Two fermions and an impurity in a one-dimensional trap

Two identical fermions A of mass 1 and an atom B of mass 3 move on a continuous line, each in a harmonic trap with ħ = ω = 1. Pairs repel by gδ(x − x′), with g(AB) = 10. E is the lowest level of odd parity of the internal motion, without the centre of mass's ½.

Bounds are rounded outwards (lower ones down, upper ones up). Gaps come from the printed numbers.

In mass-scaled coordinates this is a plane oscillator, where a pair of reduced mass μ makes a δ line of strength γ = g√μ: 10√(3/4) = 8.6603 for AB. Each ordering fills a wedge of angle φ, with cos²φ = (1/2) × (3/4)/1² = 3/8 (52.24°) for AAB and cos²φ = (3/4) × (3/4)/3² = 1/16 (75.52°) for ABA. Free levels are 2, 4, 4, 6, 6, 6, 8, 8, …, and hard cores on all three pairs give 1 + 180°/75.52° in ABA, so 2 ≤ E ≤ 3.384.

In the free state with (0, 1) quanta along and across AA, √π V = 2 × 8.6603 × 5/8 ≈ 10.825, so first order estimates 2 + 10.825/√π = 8.107, beyond even the hard-core value.

Weinstein weakens each line by letting it act on only n Hermite modes. With G their free resolvent, each negative eigenvalue of 1/γ + G(ε) is a level lifted above ε. Take ε = 3.19 and the mode x exp(−x²/2), which leaves 1.69 for the motion across. On one line G = Γ(−0.595)/2Γ(−0.095) = 0.1642. Between lines whose directions differ by θ, √π G = Σⱼ C(2j, j) 4⁻ʲ cos²ʲ⁻¹θ (cos²θ − 2j sin²θ)/(2j + 2 − ε):
AB and the other AB, θ = 180° − 75.52°: −√(1/16) × [−1/1.19 − (29/32)/0.81 − (177/2048)/2.81 − 0.00679/4.81 − 0.000497/6.81 + …], so the whole series gives G = 0.2809.
On the normalized difference of the AB modes, 1/γ + G = 0.1155 + 0.1642 − 0.2809 ≈ −0.0012. Of one free level under 3.19, none can stay, so E ≥ 3.19. At 3.24, 0.037 lifts zero of one, too few.

Rayleigh–Ritz with polynomials in each wedge's polar coordinates gives upper bounds. Gaps are relative to the shift from 2, about 1.22.
n | trial functions | lower | upper | gap | time
1 | hard cores | 3.19 | 3.39 | 16% | 40 ms
2 | 12 | 3.2164 | 3.2228 | 0.52% | 50 ms
4 | 40 | 3.21843 | 3.21875 | 0.026% | 50 ms
8 | 84 | 3.218676 | 3.218721 | 0.0037% | 60 ms
16 | 180 | 3.2187126 | 3.2187198 | 0.00059% | 90 ms
32 | 288 | 3.2187185 | 3.2187198 | 0.00011% | 0.18 s
So 3.2187185 ≤ E ≤ 3.2187198.

The same methods enclose the other low levels of this symmetry.
level | free | bounds (lower at n = 8) | all cores hard
second | 4 | [4.333316, 4.333323] | 1 + 180°/52.24° ≈ 4.446 in AAB
third | 4 | [5.18323, 5.18341] | 3 + 180°/75.52° ≈ 5.383 in ABA
fourth | 6 | [6.317263, 6.317291] | 3 + 180°/52.24° ≈ 6.446 in AAB
fifth | 6 | [7.15311, 7.15357] | 5 + 180°/75.52° ≈ 7.383 in ABA
sixth | 6 | [7.603197, 7.603199] | 1 + 360°/52.24° ≈ 7.891 in AAB

Scaling all couplings:
g(AB) | lower at n = 16 | upper
1 | 2.4662801 | 2.4662807
5 | 3.0644024 | 3.0644074
20 | 3.3010448 | 3.3010534
100 | 3.367076 | 3.367087